Bounding an observable with 2-RDM conditions: 6 electrons in 7 orbitals of vinyl chloride with its C1–C2 bond stretched to 2.65 Å

Vinyl chloride (C₂H₃Cl, SMILES C=CCl, with its heavy atoms numbered from the left), with its C1–C2 bond stretched from 1.32 to 2.65 Å. It lies in the xy plane. Bond lengths in Å: C2–H6 1.08. We keep 6 electrons in 7 localized RHF/6-31G* orbitals, and freeze the other 26. Filled in the mean field: 1 = σ(C2–H6), 2 = sp(C2), 3 = pz(C1). Empty: 4 = pz(C2), 5 = p(C1), 6 = σ*(C2–H6), 7 = outer pz(C1). Outer orbitals lie beyond the valence shells.

H = Σ h_pq E_pq + ½ Σ (pq|rs)(E_pq E_rs − δ_qr E_ps), where E_pq = a_p†a_q + b_p†b_q, and a and b annihilate up and down electrons. Our bounds are for this finite model, defined by these rounded integrals, with h_pq = h_qp, (pq|rs) = (qp|rs) = (rs|pq) and all others zero. Repulsion integrals under 8 were replaced by their mean field. All energies are in millihartree.
h11 = −2680, h22 = −2465, h33 = −1627, h44 = −2189, h55 = −1794, h66 = −1734, h77 = −853, h12 = −162, h15 = −9, h16 = −234, h25 = −111, h26 = −28, h34 = −88, h37 = 159, h47 = 49, h56 = −12
(11|11) = 723, (11|22) = 417, (11|33) = 171, (11|44) = 482, (11|55) = 209, (11|66) = 648, (11|77) = 169, (22|22) = 623, (22|33) = 248, (22|44) = 506, (22|55) = 319, (22|66) = 424, (22|77) = 239, (33|33) = 523, (33|44) = 201, (33|55) = 499, (33|66) = 171, (33|77) = 484, (44|44) = 557, (44|55) = 246, (44|66) = 463, (44|77) = 196, (55|55) = 611, (55|66) = 210, (55|77) = 474, (66|66) = 638, (66|77) = 168, (77|77) = 478
(12|12) = 16, (14|14) = 41, (16|16) = 156, (24|24) = 66, (25|25) = 47, (26|26) = 29, (34|34) = 15, (35|35) = 31, (37|37) = 109, (46|46) = 27, (47|47) = 8, (57|57) = 15
(11|12) = 14, (11|15) = −21, (11|16) = 13, (11|25) = 66, (11|26) = 41, (11|34) = 41, (11|47) = −29, (22|12) = 18, (22|16) = 101, (22|25) = 89, (22|26) = −23, (22|34) = 36, (22|37) = −16, (22|47) = −15, (22|56) = −9, (33|15) = 15, (33|16) = 17, (33|25) = −59, (33|26) = −8, (33|34) = −52, (33|37) = −128, (33|47) = 32, (44|12) = 21, (44|15) = −8, (44|16) = 111, (44|25) = 81, (44|34) = 46, (44|37) = −11, (44|47) = −29, (44|56) = −8, (55|15) = 19, (55|16) = 29, (55|25) = −68, (55|26) = −12, (55|34) = −42, (55|37) = −140, (55|47) = 31, (66|15) = −18, (66|16) = −14, (66|25) = 68, (66|26) = 32, (66|34) = 38, (66|47) = −27, (77|15) = 14, (77|16) = 17, (77|25) = −54, (77|34) = −47, (77|37) = −128, (77|47) = 32
(12|16) = 16, (12|26) = 14, (14|24) = 30, (14|46) = 29, (16|25) = 24, (16|26) = −13, (16|34) = 11, (16|47) = −10, (16|56) = −9, (23|24) = 12, (23|35) = −8, (24|45) = 17, (24|46) = 21, (25|34) = 20, (25|37) = 24, (25|47) = −13, (26|56) = 8, (34|37) = 22, (34|47) = −9, (35|57) = −13, (37|47) = −20

We want two-sided bounds on A = m2n6, a charge correlation of sp(C2) and σ*(C2–H6), in the lowest singlet. Which conditions matter for it? The variational 2-RDM (two-electron reduced density matrix) lower bound, or bootstrap, is a semidefinite program. Its unknowns are the one- and two-body moments (expectation values), and it minimizes ⟨H⟩ under conditions that the true state meets. The moments that it finds, the minimizer, need not be those of any state. They can be taken real, and averaged over spin rotations and the changes of orbitals' signs that leave H unchanged. We start with the sum rules ⟨N⟩ = 6, ⟨E_pq N⟩ = 6⟨E_pq⟩ and ⟨S²⟩ = 0, and with ⟨O†O⟩ ≥ 0 for every O that removes two electrons (the P condition), adds two (Q) or moves one (G). To bound A, we minimize ⟨A⟩ or ⟨−A⟩ instead, with the ceiling ⟨H⟩ ≤ −8484.15, which is just above the energy of multireference CISD (up to two electrons moved from 2111100 or 2211000). We build several such CI states with the help of the exact eigenvector, and pick one with a small error. At each step we try further conditions, going on to larger ones, up to a limit, if none gains much. We shortlist them by their results, and from that list keep the cheapest that narrows the range at least two thirds as much as the best. Tables also give the gain in the energy bound.

For orbital 1, say, α1 = a1†a1, β1 = b1†b1, α1′ = 1 − α1, n1 = E11, m1 = 2 − n1, q1 = n1 − 1, S1 is its spin, and z1, s1 and d1 project on zero, single and double occupation. A configuration lists the number of electrons in each orbital. We compare with a trial state, here the lowest singlet eigenvector, at −8486.100. Its main configurations, with their weights rounded down, are 2111100 48.0%, 2211000 33.2%, 2220000 8.1%, 1211100 4.1%, 2120100 2.7%, 2202000 0.70%. Numbers are computed in floating point unless they are called proved. Proved bounds are rounded outwards. Unproved energies and gains can be off by 1 in their last digit, as we round them so that they add up. Working uses the printed numbers, an expectation value given without working uses the unrounded moments, and a 0 may be a small number rounded.

The trial state has ⟨A⟩ = 0.0108. Adding λA to H, made Hermitian, would change its energy by λ⟨A⟩ − ½χλ² to second order, with χ = 0.0243 per hartree. So actual states with a small extra energy g can shift ⟨A⟩ by about √(2χg). P, Q and G bound the energy by −8500.417, which is g = 16.267 below the ceiling, and that suggests a range of ±0.0281. Diagonalizing H + λA for all λ shows that actual singlet states within that g shift it by −0.0108 and +0.0523 at most.

Step 1. The range is 0.0000 to 0.1438, a width of 0.1438. We always look at the end that is further from the trial state's value. Here that is the upper end, the minimizer of ⟨−A⟩. We show a few of the moments, rounded, in units of 10⁻⁴. We mostly pick ones that differ a lot from the trial state's, or that A or a test below depends on.
moment | meaning | trial state | minimizer
d6 | σ*(C2–H6) doubly occupied | 70 | 370
z2 | sp(C2) empty | 78 | 243
m2n6 | holes in sp(C2) times electrons in σ*(C2–H6) | 108 | 1438
S2·S3 | spin correlation of sp(C2) and pz(C1) | −2194 | −1530
S4·S5 | spin correlation of pz(C2) and p(C1) | −2337 | −1594
E52² | a pair from sp(C2) to p(C1) | −1112 | −1868
E61² | a pair from σ(C2–H6) to σ*(C2–H6) | −1611 | −3318
Against the trial state, the minimizer changes the terms of H that move no electrons by +37.27. Among the others, it saves most on moving a pair from σ(C2–H6) to σ*(C2–H6) (−26.63).

To find the numbered tests, we scan thousands of simple inequalities at the minimizer, and pick a few that it breaks, favouring short ones with a large estimated gain.

(1) X = m2 − n6, or 2 less the electrons in sp(C2) and σ*(C2–H6), takes integer values, so X² ≥ X.
⟨X⟩ = ⟨m2 − n6⟩ = 4767 − 764 = 4003
⟨X²⟩ = ⟨m2 + n6 + 2 z2 + 2 d6 − 2 m2n6⟩ = 4767 + 764 + 2(243) + 2(370) − 2(1438) = 3881
⟨½X(X − 1)⟩ = ½(3881) − ½(4003) = −61, which is impossible. The trial state gives 223.

Erdahl's T1 condition is ⟨O†O + OO†⟩ ≥ 0 for any sum O of products of three annihilators. The three-body terms cancel.
(2) This tests the amplitude for moving a pair from sp(C2) to p(C1) with the T1 operators u = a2b2a6 and v = a5b5a6, writing (u,v) for ⟨u†v + vu†⟩.
(u,u) = ⟨α2β2α6 + α2′β2′α6′⟩ = ⟨α6 + α2′β2′ − α2′α6 − β2′α6⟩ = 382 + 243 − 357 − 361 = −93, which is already impossible
(v,v) = ⟨α5β5α6 + α5′β5′α6′⟩ = ⟨1 − α5 − β5 − α6 + α5β5 + α5α6 + β5α6⟩ = 10000 − 2653 − 2653 − 382 + 292 + 286 + 272 = 5162
(u,v) = ⟨a5†b5†b2a2⟩ = −934
For O = 5u + v, (O,O) = 25(−93) + 5162 + 10(−934) = −6503, which is impossible. The trial state gives 1576.

(3) The spin of pz(C2) can couple to σ*(C2–H6) only while that holds one electron, and S4·S6 is −¾ in a singlet and ¼ in a triplet. So S4·S6 ≥ −¾ s6.
⟨¾ s6 + S4·S6⟩ = ¾(25) + (−83) ≈ −64, which is impossible. The trial state gives 12.9.

T2 is like T1, but for products of a creator followed by two annihilators. Braces limit O to some orbitals. Three sets in braces give the orbitals for each of O's three factors. Doublet or quartet limits O to that spin. The Brillouin conditions are ⟨[H, E_pq]⟩ = 0, which holds in any eigenstate.
A condition's cost is its number of Lagrange multipliers: one for an equation or inequality, and r(r + 1)/2 for each spin block with r rows, which makes 3724 for P, Q and G.
To search for good orbitals for a type of condition, we estimate the gains of many choices for the end that we look at, solve with up to three of the most promising, and list the best for that end. Other candidates may just take the orbitals of a numbered test. In all we solve with 13 conditions, and list 8.
condition | cost | energy gain | least ⟨A⟩ | greatest ⟨A⟩ | width
(3) alone | 1 | 0.067 | 0.0000 | 0.1427 | 0.1427
(1) alone | 1 | 0.000 | 0.0000 | 0.1433 | 0.1433
(1) for every choice of orbitals | 21 | 0.020 | 0.0000 | 0.1433 | 0.1433
Brillouin conditions | 21 | 0.000 | 0.0000 | 0.1435 | 0.1435
T1 on {2,5,6} | 37 | 0.200 | 0.0000 | 0.1310 | 0.1310
quartet T2 on {2,3,4}†{1,3}{2,3,4,5} | 231 | 2.262 | 0.0000 | 0.1333 | 0.1333
quartet T2 on {2,3,4,5} | 300 | 3.043 | 0.0000 | 0.1314 | 0.1314
T2 on {2,4,5,6}†{1,3,4}{1,3,4} | 744 | 1.762 | 0.0000 | 0.1321 | 0.1321
The Brillouin conditions close 0% of the energy gap, and under 1% of the range. We keep T1 on {2,5,6}.

Step 2. We look at the upper end, the minimizer of ⟨−A⟩. The unit is now 10⁻³.
moment | meaning | trial state | minimizer
q4 | excess electrons in pz(C2) | −102 | −195
z2 | sp(C2) empty | 8 | 47
m2n6 | holes in sp(C2) times electrons in σ*(C2–H6) | 11 | 131
S2·S3 | spin correlation of sp(C2) and pz(C1) | −219 | −148
E61² | a pair from σ(C2–H6) to σ*(C2–H6) | −161 | −316

(4) W = 3 S2·S5 − 5 S2·S4 vanishes unless sp(C2) has an unpaired electron. If only orbital 5 has one too, W ≥ −9/4, and if only 4 has, W ≥ −5/4. If both have, W is −½ in the quartet and −3 or 4 in the doublets. So W ≥ −3 s2.
⟨3 s2 + 3 S2·S5 − 5 S2·S4⟩ = 3(381) + 3(−242) − 5(101) = −88, which is impossible. The trial state gives 94.

(5) An orbital that is empty or doubly occupied acts as a spin ½ (Anderson's pseudospin), which adding a pair flips. W = ¼[(n4 − 1)(n5 − 1) + (E45² + E54²)] is a product of the pseudospins of pz(C2) and p(C1). It is ¼ or −¾ if neither is singly occupied, and otherwise 0. So W ≤ ¼(1 − s4).
⟨¼(1 − s4) − W⟩ = ⟨¼ + ¼ q4 − ¼ s4 − ¼ q4n5 − ½ E54²⟩ = 250 + ¼(−195) − ¼(769) − ¼(24) − ½(29) = −11.5, which is impossible. The trial state gives 10.6.

T2′ extends T2 by letting each of its two squares add its own single annihilators, on any of the same orbitals, to O. We can ask that a few orbitals have a positive reduced density matrix, with only the electron numbers and spins that the other orbitals can complete. Its higher moments are new unknowns, shared with any other condition on those orbitals.
We solve with 15 conditions, and list 8.
condition | cost | energy gain | least ⟨A⟩ | greatest ⟨A⟩ | width
(4) alone | 1 | 0.010 | 0.0000 | 0.1301 | 0.1301
density matrix of {4,5} | 15 | 0.000 | 0.0000 | 0.1299 | 0.1299
Brillouin conditions | 21 | 0.000 | 0.0000 | 0.1308 | 0.1308
(4) for every choice of orbitals | 210 | 0.236 | 0.0000 | 0.1292 | 0.1292
T2′ on {4}†{2,5}{3,4,7} | 274 | 1.660 | 0.0000 | 0.1204 | 0.1204
T2′ on {1,2,6} | 606 | 0.876 | 0.0000 | 0.1189 | 0.1189
T1 on {1,2,3,4,6} | 875 | 4.958 | 0.0000 | 0.0926 | 0.0926
quartet T2 on {1,2,3,4,5,6,7}†{2,4,5}{3,4,5} | 903 | 4.088 | 0.0000 | 0.1009 | 0.1009
We keep T1 on {1,2,3,4,6}.

Step 3. We look at the upper end, the minimizer of ⟨−A⟩. The unit is now 10⁻⁴.
moment | meaning | trial state | minimizer
m2n6 | holes in sp(C2) times electrons in σ*(C2–H6) | 108 | 926
S2·S3 | spin correlation of sp(C2) and pz(C1) | −2194 | −1487
S4·S5 | spin correlation of pz(C2) and p(C1) | −2337 | −1669
E53² | a pair from pz(C1) to p(C1) | −171 | −895
E61² | a pair from σ(C2–H6) to σ*(C2–H6) | −1611 | −2605

(6) This tests the amplitude for moving a pair from pz(C1) to p(C1) with the T1 operators u = a2a5b5, v = a2a3b3 and w = a3b3a5.
(u,u) = ⟨α2α5β5 + α2′α5′β5′⟩ = ⟨α2′ − α2′α5 − α2′β5 + α5β5⟩ = 41
(v,v) = ⟨α2α3β3 + α2′α3′β3′⟩ = ⟨α2′ − α2′α3 − α2′β3 + α3β3⟩ = 1637
(w,w) = ⟨α3β3α5 + α3′β3′α5′⟩ = ⟨1 − α3 − β3 − α5 + α3β3 + α3α5 + β3α5⟩ = 241
(u,v) = ⟨a5†b5†b3a3⟩ = −447
(u,w) = ⟨−a2†b5†b3a3⟩ = 93
(v,w) = ⟨−a5†a2 + a5†a2α3 + a5†a2β3⟩ = −429
For O = 7u + 2v + w, (O,O) = 49(41) + 4(1637) + 241 + 28(−447) + 14(93) + 4(−429) = −4132, which is impossible. The trial state gives 2125.

A triangle inequality says that the probabilities of an occupation pattern on three spin orbitals and of its opposite have a nonnegative sum. The stability condition is ⟨[O†, [H, O]]⟩ ≥ 0 for every combination O of the E_pq, which keeps N and S and so can't lower the energy.
We solve with 12 conditions, and list 9.
condition | cost | energy gain | least ⟨A⟩ | greatest ⟨A⟩ | width
Brillouin conditions | 21 | 0.014 | 0.0000 | 0.0923 | 0.0923
T1 on {2,3,5} | 37 | 0.157 | 0.0000 | 0.0919 | 0.0919
(6) for every choice of orbitals | 210 | 0.112 | 0.0000 | 0.0920 | 0.0920
density matrices of {1,2,6}, {2,3,5} and {2,4,5} | 315 | 1.123 | 0.0000 | 0.0751 | 0.0751
T2 on {3,5}†{2,3,4}{2,4,5} | 484 | 0.664 | 0.0000 | 0.0887 | 0.0887
all triangle inequalities | 728 | 0.065 | 0.0000 | 0.0925 | 0.0925
stability condition | 1225 | 0.000 | 0.0000 | 0.0926 | 0.0926
T2′ on {2,4,5}†{2,3,4}{2,4,5} | 1446 | 1.036 | 0.0000 | 0.0872 | 0.0872
quartet T2 on {1,2,3,4,5,6}†{1,3,4,5}{2,3,4,5} | 1830 | 2.788 | 0.0000 | 0.0764 | 0.0764
We keep the density matrices of {1,2,6}, {2,3,5} and {2,4,5}.

Step 4. We look at the upper end, the minimizer of ⟨−A⟩.
moment | meaning | trial state | minimizer
d6 | σ*(C2–H6) doubly occupied | 70 | 221
d7 | outer pz(C1) doubly occupied | 1 | 21
n6 | electrons in σ*(C2–H6) | 182 | 579
m2n6 | holes in sp(C2) times electrons in σ*(C2–H6) | 108 | 751
E61² | a pair from σ(C2–H6) to σ*(C2–H6) | −1611 | −2272

(7) This tests the amplitude for moving two electrons from sp(C2) and outer pz(C1) to pz(C1) and p(C1) with the T2 operators u = b7†a2a7, v = b7†a1a7 and w = b7†a3a5.
(u,u) = ⟨α2α7β7′ + α2′α7′β7⟩ = ⟨α7 − α2′α7 + α2′β7 − α7β7⟩ = 35 − 4 + 3 − 21 = 13
(v,v) = ⟨α1α7β7′ + α1′α7′β7⟩ = ⟨α7 − α1′α7 + α1′β7 − α7β7⟩ = 35 − 9 + 12 − 21 = 17
(w,w) = ⟨α3α5β7′ + α3′α5′β7⟩ = ⟨β7 + α3α5 − α3β7 − α5β7⟩ = 35 + 1777 − 5 − 3 = 1804
(u,v) = ⟨a2†a1α7 − a2†a1β7⟩ = −3 − (−3) = 0
(u,w) = ⟨a3†a5†a7a2⟩ = −209
(v,w) = ⟨a3†a5†a7a1⟩ = 61
For O = 9u − 2v + w, (O,O) = 81(13) + 4(17) + 1804 − 36(0) + 18(−209) − 4(61) = −1081, which is impossible. The trial state gives 222.

(8) W = S4·S6 − S5·S6 vanishes unless σ*(C2–H6) has an unpaired electron. If only orbital 4 has one too, W ≥ −¾, and if only 5 has, W ≥ −¼. If both have, W is 0 in the quartet and ±½√3 in the doublets. So, rounding down, W ≥ −⅞ s6.
⟨⅞ s6 + S4·S6 − S5·S6⟩ = ⅞(137) + (−109) − 50 ≈ −39, which is impossible. The trial state gives 24.7.

We solve with 11 conditions, and list 8.
condition | cost | energy gain | least ⟨A⟩ | greatest ⟨A⟩ | width
(7) alone | 1 | 0.186 | 0.0000 | 0.0743 | 0.0743
Brillouin conditions | 21 | 0.034 | 0.0000 | 0.0741 | 0.0741
T2 on {7}†{5,7}{1,2,3} | 99 | 0.187 | 0.0000 | 0.0743 | 0.0743
density matrix of {4,5,6} | 105 | 0.094 | 0.0000 | 0.0748 | 0.0748
quartet T1 | 630 | 0.486 | 0.0000 | 0.0731 | 0.0731
doublet T2 on {1,2,4,5}†{3,4,5}{3,4,5} | 666 | 0.335 | 0.0000 | 0.0736 | 0.0736
density matrix of {1,2,4,6} | 902 | 1.878 | 0.0000 | 0.0571 | 0.0571
T2 on {1,2,3,4,5,6}†{3,4}{2,4,5} | 2676 | 0.893 | 0.0000 | 0.0696 | 0.0696
We keep the density matrix of {1,2,4,6}.

Step 5. We look at the upper end, the minimizer of ⟨−A⟩.
moment | meaning | trial state | minimizer
n6 | electrons in σ*(C2–H6) | 182 | 495
q4 | excess electrons in pz(C2) | −1015 | −1345
m2n6 | holes in sp(C2) times electrons in σ*(C2–H6) | 108 | 571
n5n6 | electrons in p(C1) times electrons in σ*(C2–H6) | 104 | 575
E61² | a pair from σ(C2–H6) to σ*(C2–H6) | −1611 | −2169

(9) This tests the amplitude for moving an electron from pz(C1) to pz(C2) with the T2 operators u = b3†a2a4, v = b5†a3a4 and w = b3†a2a3.
(u,u) = ⟨α2β3′α4 + α2′β3α4′⟩ = ⟨α4 + α2′β3 − α2′α4 − β3α4⟩ = 4328 + 686 − 867 − 3931 = 216
(v,v) = ⟨α3α4β5′ + α3′α4′β5⟩ = ⟨β5 + α3α4 − α3β5 − α4β5⟩ = 2850 + 300 − 1043 − 2022 = 85
(w,w) = ⟨α2α3β3′ + α2′α3′β3⟩ = ⟨α3 − α2′α3 + α2′β3 − α3β3⟩ = 5577 − 2032 + 686 − 1337 = 2894
(u,v) = ⟨−a2†b5†b3a3⟩ = 68
(u,w) = ⟨a4†a3 − a4†a3α2′ − a4†a3β3⟩ = 1414 − 181 − 2054 = −821
(v,w) = ⟨a2†b5†b3a4⟩ = 8
For O = 4u − 2v + w, (O,O) = 16(216) + 4(85) + 2894 − 16(68) + 8(−821) − 4(8) = −998, which is impossible. The trial state gives 1244.

We solve with 14 conditions, and list 10.
condition | cost | energy gain | least ⟨A⟩ | greatest ⟨A⟩ | width
(9) with any coefficients | 6 | 0.052 | 0.0000 | 0.0568 | 0.0568
Brillouin conditions | 21 | 0.107 | 0.0001 | 0.0563 | 0.0562
quartet T2 on {2,3,4,5} | 300 | 0.650 | 0.0001 | 0.0543 | 0.0542
density matrix of {2,3,4,5} | 902 | 1.375 | 0.0002 | 0.0500 | 0.0498
T2 on {2,3,4,5} | 2380 | 0.746 | 0.0001 | 0.0536 | 0.0535
quartet T2 on {1,2,3,4}†{2,3,4,6}{1,3,4,5,6,7} | 2628 | 1.772 | 0.0002 | 0.0498 | 0.0496
T1 on {1,2,3,4}{1,2,4,5}{3,4,6,7} | 3361 | 2.256 | 0.0003 | 0.0469 | 0.0466
quartet T2 on {1,2,3,4,5,6} | 4095 | 2.178 | 0.0003 | 0.0455 | 0.0452
all of T1 | 6958 | 3.412 | 0.0006 | 0.0399 | 0.0393
T2′ on {1,2,3,4,5} | 10455 | 1.753 | 0.0003 | 0.0473 | 0.0470
We keep quartet T2 on {1,2,3,4,5,6}.

Step 6. We look at the upper end, the minimizer of ⟨−A⟩.
moment | meaning | trial state | minimizer
d7 | outer pz(C1) doubly occupied | 1 | 16
n6 | electrons in σ*(C2–H6) | 182 | 422
m2n6 | holes in sp(C2) times electrons in σ*(C2–H6) | 108 | 455
E61² | a pair from σ(C2–H6) to σ*(C2–H6) | −1611 | −2049
E32E57 | electrons from sp(C2) to pz(C1) and from outer pz(C1) to p(C1) | −499 | −625

(10) This tests the amplitude for moving two electrons from sp(C2) and outer pz(C1) to pz(C1) and p(C1) with the T2 operators u = b7†a3a7, v = b5†a2a7 and w = b5†a5a7.
(u,u) = ⟨α3α7β7′ + α3′α7′β7⟩ = ⟨β7 + α3α7 − α3β7 − α7β7⟩ = 33 + 0 − 2 − 16 = 15
(v,v) = ⟨α2β5′α7 + α2′β5α7′⟩ = ⟨α7 + α2′β5 − α2′α7 − β5α7⟩ = 33 + 422 − 5 − 4 = 446
(w,w) = ⟨α5β5′α7 + α5′β5α7′⟩ = ⟨β5 − α5β5 + α5α7 − β5α7⟩ = 2895 − 109 + 2 − 4 = 2784
(u,v) = ⟨−a3†b5†b7a2⟩ = 94
(u,w) = ⟨−a5†b7†b5a3⟩ = −2
(v,w) = ⟨−a5†a2β5 + a5†a2α7⟩ = −430 + (−1) = −431
For O = 20u − 5v − w, (O,O) = 400(15) + 25(446) + 2784 − 200(94) − 40(−2) + 10(−431) = −3096, which is impossible. The trial state gives 1440.

We solve with 15 conditions, and list 10.
condition | cost | energy gain | least ⟨A⟩ | greatest ⟨A⟩ | width
(10) with any coefficients | 6 | 0.093 | 0.0003 | 0.0451 | 0.0448
Brillouin conditions | 21 | 0.041 | 0.0004 | 0.0450 | 0.0446
T2 on {5,7}†{7}{2,3,5} | 99 | 0.093 | 0.0003 | 0.0451 | 0.0448
T2 on {2,3,7} | 423 | 0.001 | 0.0003 | 0.0455 | 0.0452
density matrix of {1,2,5,6} | 902 | 0.659 | 0.0006 | 0.0383 | 0.0377
T1 on {1,2,3,4,5,6} | 2695 | 0.521 | 0.0004 | 0.0420 | 0.0416
T2 on {2,3,4,5,7}†{2,3,5}{3,4,5,7} | 6085 | 0.673 | 0.0005 | 0.0433 | 0.0428
all of T1 | 6958 | 1.266 | 0.0006 | 0.0392 | 0.0386
T2′ on {2,3,4,5,7} | 10455 | 1.039 | 0.0006 | 0.0418 | 0.0412
T2′ on {1,2,3,4,5,6,7}†{2,3,5}{2,4,5,7} | 13951 | 1.005 | 0.0005 | 0.0417 | 0.0412
We keep the density matrix of {1,2,5,6}.

For comparison, we add whole conditions to P, Q and G in place of ours.
condition | cost | energy gap | width | width with the Brillouin conditions too
all of T1 | 6958 | 3.709 | 0.0590 | 0.0587
all of T2′ | 74781 | 0.910 | 0.0321 | 0.0317

For the conditions that we kept, the Lagrange multipliers write A and −A as constants plus terms with nonnegative expectation values (sum-of-squares certificates, too long to print). Rounding them and the trial state, checking in exact arithmetic and rounding the result outwards proves 0.0005 ≤ ⟨A⟩ ≤ 0.0383.